Temple's bound with a proved gap for an eight-site piece of the square lattice in the Hubbard model

The sites, with one orbital each, lie on a square grid:

 1   2   3   4   5
 6   7       8

The eight nearest-neighbour bonds are 1–2–3–4–5, 6–7, 1–6, 2–7 and 4–8. The Hamiltonian is H = −t Σ hᵢⱼ + U Σ nᵢ↑nᵢ↓, where hᵢⱼ = Σσ (c†ᵢσ cⱼσ + h.c.) hops along a bond. Here t = 1 and U = 6, so energies are in units of t.

With four electrons and total spin 0, this finite lattice model has 336 multiplets, with energies E₀ ≤ E₁ ≤ …. We bound E₀ from both sides, using only products of the Hamiltonian with vectors.

Bounds are rounded outwards: lower ones (including Temple's ρ) down, and upper ones (the mean energies) up. Differences and percentages come from the printed numbers.

Temple's inequality says that a state with mean energy m and variance σ² gives E₀ ≥ m − σ²/(ρ − m), provided that m < ρ ≤ E₁. It follows from ⟨(H − E₀)(H − ρ)⟩ ≥ 0. A Ritz value for E₁ is an upper bound, so it can't serve as ρ. But the repulsion is positive, so no level Eⱼ falls as U grows, and at U = 0 all are known. The one-electron levels are ±2.2143, ±1.6751, ±0.5392 and 0 (twice). Listing their occupations from the lowest up, the free singlets begin:

level | occupations | energy
E₀ | 22 | −7.7788
E₁ | 211 | −6.6429
E₂–E₄ | 121, 2101, 21001 | −6.1037
E₅–E₇ | 210001, 1201, 12001 | −5.5645

The free E₁ gives ρ = −6.643, but at U = 6 the best trial state has m = −6.1173187, which is above it. So start from E₅ ≥ −5.565 and raise U in steps, with the start and the steps planned from the numerical low spectrum up to the final U. Eⱼ ≥ x means that at most j levels lie below x, so finding i of them in a window under x leaves at most j − i below the window, there and at all larger U. Residuals verify each value to 10⁻⁴ (<0.01 s in all, without the planning).

U | known | eigenvalues found below that | conclusion
0.9 | E₅ ≥ −5.565 | −5.5705, −5.6766, −5.6830 | E₂ ≥ −5.684
2.3 | E₂ ≥ −5.684 | −5.7052 | E₁ ≥ −5.706

So ρ = −5.706 is valid at U = 6, whereas such a chain from E₂ is estimated to end near −6.12. The trial states are Lanczos vectors grown from the free ground singlet, which has Σ⟨nᵢ↑nᵢ↓⟩ = 2×0.0530 + 0.0903 + 2×0.0514 + 0.2235 + 2×0.0245 = 0.5716, and so m ≈ −7.7788 + 6×0.5716. The tridiagonal matrix begins with −4.35, 3.45, 9.29, 3.24, 5.68 on its diagonal and 3.74, 4.27, 5.88, 3.75 beside it. Lehmann's bound is Temple's for the vector of the same Krylov space that makes it highest. Widths are shares of the 1.77 that m gains in all.

Lanczos steps | m ≥ E₀ | σ² | ρ − m | Temple | width | Lehmann | width
0 | −4.349 | 14.0 | −1.357 | no bound | – | no bound | –
1 | −5.854 | 2.53 | 0.148 | −23.0 | 969% | −22.1 | 918%
2 | −6.0366 | 0.447 | 0.3306 | −7.39 | 76% | −7.19 | 65%
3 | −6.100 | 0.129 | 0.394 | −6.43 | 19% | −6.35 | 14%
4 | −6.114 | 0.0183 | 0.408 | −6.159 | 2.5% | −6.152 | 2.1%
6 | −6.1171 | 0.00110 | 0.4111 | −6.1198 | 0.15% | −6.1192 | 0.12%
8 | −6.1172945 | 0.0001792 | 0.4112945 | −6.11774 | 0.025% | −6.11754 | 0.014%
10 | −6.1173187 | 0.000016 | 0.4113187 | −6.117358 | 0.0022% | −6.117344 | 0.0014%

Taking E₀ ≈ −6.1173187, after three steps the upper bound is off by 0.017 and Temple's by 0.31. The inequality allows the admixed states to sit at ρ, 0.411 above E₀, while their typical excitation energy σ²/(m − E₀) is 0.129/0.017 ≈ 7.6. The numerical E₁ ≈ −5.119 in place of ρ would narrow Temple's last bracket by a factor of 2.43. Temple's last bound is −6.117358, and Lehmann's best gives −6.117344 ≤ E₀ ≤ −6.1173187. This singlet is nondegenerate, with the next at least 0.4113187 higher.